Extended Bose–Hubbard model on the tetragonal lattice at filling 1/2

Each site of the infinite tetragonal lattice (square layers directly above one another) holds any number of bosons, n = b†b. A site has 4 in-plane bonds and 2 interlayer bonds.
H = −Σ_in-plane K_ij − 0.1 Σ_interlayer K_ij + 2 Σ_in-plane n_i n_j + 0.2 Σ_interlayer n_i n_j + Σ u_i, with K_ij = b_i†b_j + h.c. and u = 10n(n − 1).
Bound e, the lowest energy per site at mean density ⟨n⟩ = 1/2.

Bounds and percentage ranges are rounded outwards (lower ends down, upper ends up). Gaps and other percentages come from the printed numbers.

Anderson's bound writes H as a sum of overlapping cluster Hamiltonians h, each at least its lowest level. Single bonds need no chemical potential here. Each h conserves N = Σ n, so small N can be diagonalized (levels at or near the minimum are rounded down, to certified floors). For the tail of large N, h is bounded by a sum of one-site floors, since ±K_ij ≤ n_i + n_j, and n_i n_j ≥ 0.
An in-plane bond has h = −K₁₂ + 2n₁n₂ + (5/21)(u₁ + u₂). On |1, 1⟩, |2, 0⟩ (symmetrized) it is [2, −2; −2, 100/21]. For N = 0…2 the lowest levels are 0, −1.0001, 0.951. For whole n the floor is (50/21)n² − (71/21)n ≥ 3n − 4 on each end, so h ≥ 3N − 8, which is at least 1 from N = 3 on.
An interlayer bond has 0.1 times the h of an in-plane bond.
So e ≥ 2 × (−1.0001) − 0.1001 ≥ −2.101.

For the star of bonds around a site, let h be 0.58u − 1.47n at the centre, plus the mean of 0.41u − 1.42n − 2K + 4n n_centre over its 4 in-plane neighbours, plus the mean of 0.01u − 0.09n − 0.1K + 0.2n n_centre over its 2 interlayer neighbours. For N = 0…7 the lowest levels are 0, −2.059, −2.185, −2.206, −2.2095, −2.197, −2.135, −2.051, and none is below −1.949 from there to N = 22. For whole n the floor is 5.8n² − 9.37n ≥ 0.7n − 4.27 on the centre, 1.025n² − 1.88n ≥ 0.7n − 1.555 on each of 4 tips and 0.05n² − 0.145n ≥ 0.7n − 3.56 on each of 2 tips, so h ≥ 0.7N − 17.61, which is at least −1.51 from N = 23 on. The stars add up to H with u replaced by u − 2.98n, so e ≥ 1.49 − 2.2095 ≥ −0.720.

Trial states bound e from above. The best Gutzwiller product of one-site states that was found has probabilities P(0), P(1), … ≈ 0.511, 0.478, 0.011, <0.001, … with |⟨b⟩| = 0.60. From its unrounded amplitudes, on-site energy 0.22, neighbours' interaction 1.05 and hopping −1.499 give e ≤ −0.229. Products of clusters of 2 sites, holding 1/4 of the in-plane bonds, give −0.294. Those of 4 sites, holding 1/2 of the in-plane bonds, give −0.363.

In the table, a cluster's bonds first have equal weights within a class, each with its share of its ends. Then each u, n, K_ij and n_i n_j gets its own weight. The chemical potential is optimized for every entry. Sectors up to the listed N are certified one by one, on symmetric states, which hold the lowest level by Perron–Frobenius. Gaps from the reweighted bounds to −0.363 are relative to T = 1.48, the size of the hopping energy in the cluster product.
clusters | sites | N ≤ | states in the largest sector | e ≥ (equal) | e ≥ (reweighted) | gap | seconds
bonds | 2, 2 | 24 | 13 | −2.101 | −2.101 | 117% | 0.1
4-rings | 4, 4 | 6 | 24 | −1.377 | −1.179 | 55% | 0.07
stars | 7 | 21 | 13152 | −0.727 | −0.718 | 24% | 7

Once averaged over the lattice's symmetries, a state has the same ⟨n⟩, ⟨u⟩ and ⟨K⟩ throughout each class, and reweighting exploits that. The optimum of the equally weighted stars has these uncertified averages:
part | averages | its best share of the class's u or K
α: 1 site of degree 6 | ⟨n⟩ = 0.54, ⟨u⟩ = 0.28 | 0.57
β: 4 sites of degree 1 | ⟨n⟩ = 0.46, ⟨u⟩ = 0.15 | 0.41
γ: 2 sites of degree 1 | ⟨n⟩ = 0.30, ⟨u⟩ = 0.04 | 0.02
4 in-plane bonds α–β | ⟨K⟩ = 0.82 | 1.00
2 interlayer bonds α–γ | ⟨K⟩ = 0.51 | 1.00
After reweighting, ⟨u⟩ = 0.20 on sites, ⟨K⟩ = 0.81 on in-plane bonds and ⟨K⟩ = 0.56 on interlayer bonds. Leaving the weights of n or of u unoptimized gives −0.720 or −0.721. With all weights free, also making equivalent sites agree on every P(n) up to n = 4 adds nothing visible. At the reweighted optimum (−0.718) the 7-site cluster has N = 3 and 4 with weights 0.50 and 0.50, and P(n) ≈ 0.510, 0.480, 0.010, <0.001, … on a site of degree 6, against 0.510, 0.480, 0.010, <0.001, … in the cluster product. Thus −0.718 ≤ e ≤ −0.363, and the Gutzwiller bound is too high by 9.0% to 34% of T.

With the hopping scaled by s, using reweighted 4-rings:
s | e ≥ | Gutzwiller e ≤ | its largest |⟨b⟩|
1/4 | −0.121 | 0.001 | <0.01
1/2 | −0.407 | 0.001 | 0
3/4 | −0.772 | 0.001 | 0
5/4 | −1.611 | −0.615 | 0.62
3/2 | −2.061 | −1.022 | 0.63
2 | −2.997 | −1.885 | 0.65
As e is concave in s, the true hopping energy at s = 1 is at least (−2.997 + 0.363)/1 = −2.634 and at most (−0.363 + 0.121)/0.75 < −0.322.